Handy–Bessis bounds for a superconducting island with Josephson energy −12 cos φ − 0.2 cos 2φ

A superconducting island has H = 4n² + V in units of its charging energy e²/2C, with V = −12 cos φ − 0.2 cos 2φ. The phase φ has period 2π, and n = −i d/dφ counts Cooper pairs, with no cut-off. V has a local minimum of −12.2 at φ = 0; a local maximum of 11.8 at φ = π. Bound the lowest level, E₀.

Bounds, including derived ones, are rounded outwards (lower ones down, upper ones up). Widths come from the printed numbers.

The lowest state has no node, so cₜ = ∫ψ cos tφ dφ are the moments of a positive measure. For a test function h, (H − E)h = R with
  R = −4h″ + (−12 cos φ − 0.2 cos 2φ − E)h.
At E = E₀, ∫Rψ dφ = 0. Taking h = cos tφ gives
  −0.1cₜ₊₂ − 6cₜ₊₁ + [4t² − E]cₜ − 6cₜ₋₁ − 0.1cₜ₋₂ = 0
With c₀ = 1, in terms of E and c₁,
  c₂ = −5E − 60c₁
  c₃ = −60 + 300E + 3639c₁ − 10Ec₁
  c₄ = 3599 − 18800E + 50E² − 228000c₁ + 1200Ec₁
  c₅ = −237540 + 1236900E − 6000E² + 14993639c₁ − 111990Ec₁ + 100E²c₁
  c₆ = 16559360 − 86299985E + 580000E² − 500E³ − 1045756620c₁ + 9768000Ec₁ − 18000E²c₁

Their Toeplitz matrix must be positive. Where that fails, some h has R > 0, which the integral above forbids at E₀. At E = −8.4,
  h = 3 + 2 cos φ + cos 2φ
  h″ = −2 cos φ − 4 cos 2φ
  R = 13.1 − 17.4 cos φ + 11.8 cos 2φ − 6.2 cos 3φ − 0.1 cos 4φ
R is positive, with minimum 1.2 at φ ≈ ±1.59. As h > 0 too, the local energy E + R/h exceeds E, and E₀ > −8.4 (Barta).
At E = −7.466,
  h = 186.4 + 228 cos φ + 63 cos 2φ + 9 cos 3φ + cos 4φ
  h″ = −228 cos φ − 252 cos 2φ − 81 cos 3φ − 16 cos 4φ
  R = 17.3624 − 24.252 cos φ + 18.978 cos 2φ − 15.606 cos 3φ + 11.166 cos 4φ − 6.9 cos 5φ − 0.1 cos 6φ
R is positive, with minimum 0.65 at φ = 0. Also h > 0, so E₀ > −7.466.
At E = −6,
  h = −1.5 − 3 cos φ − cos 2φ
  h″ = 3 cos φ + 4 cos 2φ
  R = 9.1 − 5.7 cos φ − 3.7 cos 2φ + 6.3 cos 3φ + 0.1 cos 4φ
R is positive, with minimum 0.47 at φ ≈ ±0.826. Here h changes sign at φ ≈ ±1.76. Kept only where h < 0, so that hR < 0, the test function is a trial state of energy below E, so E₀ < −6.
At E = −7.434,
  h = −197.6 − 246 cos φ − 67 cos 2φ − 10 cos 3φ − cos 4φ
  h″ = 246 cos φ + 268 cos 2φ + 90 cos 3φ + 16 cos 4φ
  R = 13.7416 − 13.964 cos φ + 5.542 cos 2φ − 1.74 cos 3φ − 4.734 cos 4φ + 7 cos 5φ + 0.1 cos 6φ
R is positive, with minimum 0.61 at φ ≈ ±0.511. Here h < 0, so the local energy E + R/h is below E, and E₀ < −7.434.
The table has the best bounds found as more moments are used, each with an exactly checked h. Diagonalization guides the search for E. The interval's width is relative to the first excitation energy, E₁ − E₀ ≈ 8.87.

moments up to | largest parity block | E₀ | width | seconds
harmonic 2 | 2 | [−12.3, 12.0] | 2.7 | 0.02
harmonic 4 | 3 | [−8.2, −6.2] | 0.23 | 0.02
harmonic 6 | 4 | [−7.462, −7.438] | 0.0027 | 0.03
harmonic 8 | 5 | [−7.450630, −7.450551] | 8.9×10⁻⁶ | 0.03
harmonic 10 | 6 | [−7.45059113, −7.45059101] | 1.4×10⁻⁸ | 0.04

E₀ is concave in the coefficient of cos φ in V, with slope ⟨cos φ⟩. The same method gives E₀ ≥ −8.2522919 at −13 and E₀ ≥ −6.6575376 at −11. The chords to E₀ ≤ −7.45059101 at −12 put ⟨cos φ⟩ in [0.7930, 0.8018], and diagonalization gives 0.7976.

Let E* be the lowest level for V = −6 cos φ − 0.2 cos 2φ. With test functions h,
  R = −4h″ + (−6 cos φ − 0.2 cos 2φ − E)h
  −0.1cₜ₊₂ − 3cₜ₊₁ + [4t² − E]cₜ − 3cₜ₋₁ − 0.1cₜ₋₂ = 0
  c₂ = −5E − 30c₁
  c₃ = −30 + 150E + 939c₁ − 10Ec₁
  c₄ = 899 − 5300E + 50E² − 33000c₁ + 600Ec₁
At E = −3.3,
  h = 6.2 + 5 cos φ + cos 2φ
  h″ = −5 cos φ − 4 cos 2φ
  R = 5.36 − 4.2 cos φ + 3.06 cos 2φ − 3.5 cos 3φ − 0.1 cos 4φ
R is positive, with minimum 0.62 at φ = 0. Also h > 0, so E* > −3.3.
At E = −2.884,
  h = −986 − 946 cos φ − 163 cos 2φ − 15 cos 3φ − cos 4φ
  h″ = 946 cos φ + 652 cos 2φ + 135 cos 3φ + 16 cos 4φ
  R = 10.676 − 11.164 cos φ + 2.208 cos 2φ + 3.34 cos 3φ − 5.584 cos 4φ + 4.5 cos 5φ + 0.1 cos 6φ
R is positive, with minimum 0.91 at φ ≈ ±0.526. Here h < 0, so the local energy E + R/h is below E, and E* < −2.884.
Moments up to harmonic 10 put E* in [−2.88781377, −2.88781375], and E* − E₀ in [4.56277724, 4.56277738].